Sum-rule bounds on the π polarizability of [CH₂CHCHCHCHCH₂]⁻

C₆H₈⁻ is the planar all-trans zigzag CH₂–CH–CH–CH–CH–CH₂, numbered 1 to 6 in that order. Its chain bonds lie in the yz plane at ±30° to +y, with the even atoms towards +z, and all its angles are 120°. Its bonds, and their symmetric copies, are C1–C2 = 1.40, C2–C3 = 1.42, C3–C4 = 1.42 and C–H = 1.09 Å. Ĥ is the Coulomb Hamiltonian of 7 π electrons (38 more are frozen) in 6 orbitals: π₁² π₂² π₃² π₄¹ of Hartree–Fock (ROHF) in cc-pVDZ, and the 2 virtual π combinations closest to the STO-3G space. Its rounded integrals define a finite-basis problem, not the continuum one. Energies are in Eh, with totals counted from E(ROHF) = −231.760 Eh. The spin-averaged Fock levels are π₁ −0.268 (25% each on C3 and C4), π₂ −0.202 (24% each on C2 and C5), π₃ −0.087 (27% each on C1 and C6), π₄ 0.150 (23% each on C3 and C4), π₅ 0.482 (29% each on C2 and C5) and π₆ 0.590 (24% each on C3 and C4). Percentages are uncertified weights of orbitals on atoms and, below, of vectors in excitations i → a of the ROHF determinant (only the largest are listed).

ψ is the lowest of 105 ²Bg states (in C₂h). An excited state n, at ω above it, has strength s = |⟨n|Y|ψ⟩|², where Y sums the electrons' coordinates. Bound α_yy = 2Σs/ω, and likewise α_zz, in atomic units, from the sums m_k = Σsωᵏ, which are expectation values in ψ, and a sharp floor under ω. Bounds are rounded outwards. Widths are taken from the printed bounds; other table entries, intermediate steps and diagnostics use unrounded values.

Y takes ψ into 105 excited ²Au states, as 51% π₃ → π₄ and 36% π₄ → π₅. The lowest (80% π₃ → π₄) has ω ≥ Δ = 0.113. Both ψ and Δ come from an untimed diagonalization, and are then verified. The sums are m₀ = 14.2184, m₁ = 2.71370, m₂ = 0.608359 and m₃ = 0.176999. Putting every ω at Δ gives Unsöld's α_yy ≤ 2m₀/Δ = 28.437/0.113 ≈ 252. The mean is a₁ = m₁/m₀ = 0.19086, so by convexity α_yy ≥ 28.437/0.19086 ≈ 148. With the variance b₁² = m₂/m₀ − a₁² ≈ 0.006360, the worst case is a 2×2 matrix with elements a₁, b₁ and a* that has one level at Δ. That needs a* = 0.113 + 0.006360/(0.19086 − 0.113) ≈ 0.1947, so α_yy ≤ 28.437/(0.19086 − 0.006360/0.1947) ≈ 180. From m₃ the true element is a₂ ≈ 0.4825, and 28.437/(0.19086 − 0.006360/0.4825) ≈ 160.0 is a lower bound again. In general the sums through m_2k fix k Lanczos steps, and α_yy = 2m₀/(a₁ − b₁²/(a₂ − b₂²/…)). As the derivatives of 1/ω alternate in sign, this is too low when cut off after a_k (Gauss), and too high when closed by the a* that puts a pole at Δ (Radau):
k | a_k | b_k | a* | α_yy ≥ | ≤ | width/middle
1 | 0.1909 | 0.07975 | 0.1947 | 148 | 180 | 20%
2 | 0.4825 | 0.2861 | 0.3974 | 160.0 | 169.5 | 5.8%
3 | 0.6370 | 0.3517 | 0.6294 | 164.4 | 167.9 | 2.1%
4 | 0.8332 | 0.3859 | 0.8433 | 166.62 | 167.62 | 0.60%
5 | 1.198 | 0.5024 | 0.8255 | 167.23 | 167.54 | 0.19%
6 | 1.334 | 0.6134 | 0.8533 | 167.39 | 167.51 | 0.072%
7 | 1.358 | 0.5967 | 0.8185 | 167.446 | 167.489 | 0.026%

The 7 steps take 0.3 ms. At k = 2, Gauss puts the rounded strengths 13.35 at 0.170 and 0.87 at 0.503, and Radau 4.87 at 0.113, 9.17 at 0.222 and 0.18 at 0.736. The uncertified spectrum's main lines are 4.06 at 0.114 (80% π₃ → π₄), 8.59 at 0.200 (65% π₄ → π₅) and 1.11 at 0.260 (62% π₁ → π₄). Radau's pole at Δ gives 51% of its bound, and the real level 43% of α_yy. The upper side has 21% of the unrounded slack. The oscillator strengths sum to 2m₁ = 5.43, against 7 active electrons.

Z takes ψ into 105 excited ²Au states, as 41% π₁ → π₆, 34% π₂ → π₅ and 19% π₃ → π₄. The lowest (80% π₃ → π₄) has ω ≥ Δ = 0.113. Here m₀ = 1.859, so α_zz ≤ 3.717/0.113 ≈ 32.9, and then:
k | a_k | b_k | a* | α_zz ≥ | ≤ | width/middle
1 | 0.4663 | 0.1913 | 0.2166 | 7.97 | 12.51 | 44%
2 | 0.3484 | 0.2594 | 0.6234 | 10.2 | 11.9 | 15%
3 | 0.7335 | 0.2376 | 0.6258 | 11.48 | 11.76 | 2.4%
4 | 0.9231 | 0.4505 | 0.7957 | 11.655 | 11.736 | 0.69%
5 | 1.190 | 0.5122 | 0.7787 | 11.701 | 11.728 | 0.23%

By each table's last row, the difference α_yy − α_zz lies in [155.718, 155.788], and its sign is settled at k = 1. At a frequency ν < 0.113, 2/ω becomes 1/(ω − ν) + 1/(ω + ν). At k = 7, the ν² coefficient of α_yy lies in [7752, 7796], and α_yy(ν) in:
ν | k = 1 | k = 2 | k = 7
0.034 | [153, 194] | [166, 180] | [177.09, 177.21]
0.068 | [170, 257] | [189, 227] | [218.35, 219.23]
0.1 | [205, 654] | [242, 502] | [421, 450]

Changing C1–C2 from 1.40 Å, with new orbitals:
C1–C2 | Δ | m₀ | a₁ | b₁ | α_yy at k = 1 | at k = 7
1.20 Å | 0.161 | 10.46 | 0.2539 | 0.113 | [82.4, 99.2] | [94.058, 94.071]
1.50 Å | 0.093 | 16.15 | 0.1670 | 0.0770 | [193, 244] | [224.649, 224.705]
1.70 Å | 0.061 | 20.58 | 0.1271 | 0.0853 | [323, 487] | [440.32, 440.49]

So α_yy rises at each step from 1.20 Å to 1.70 Å.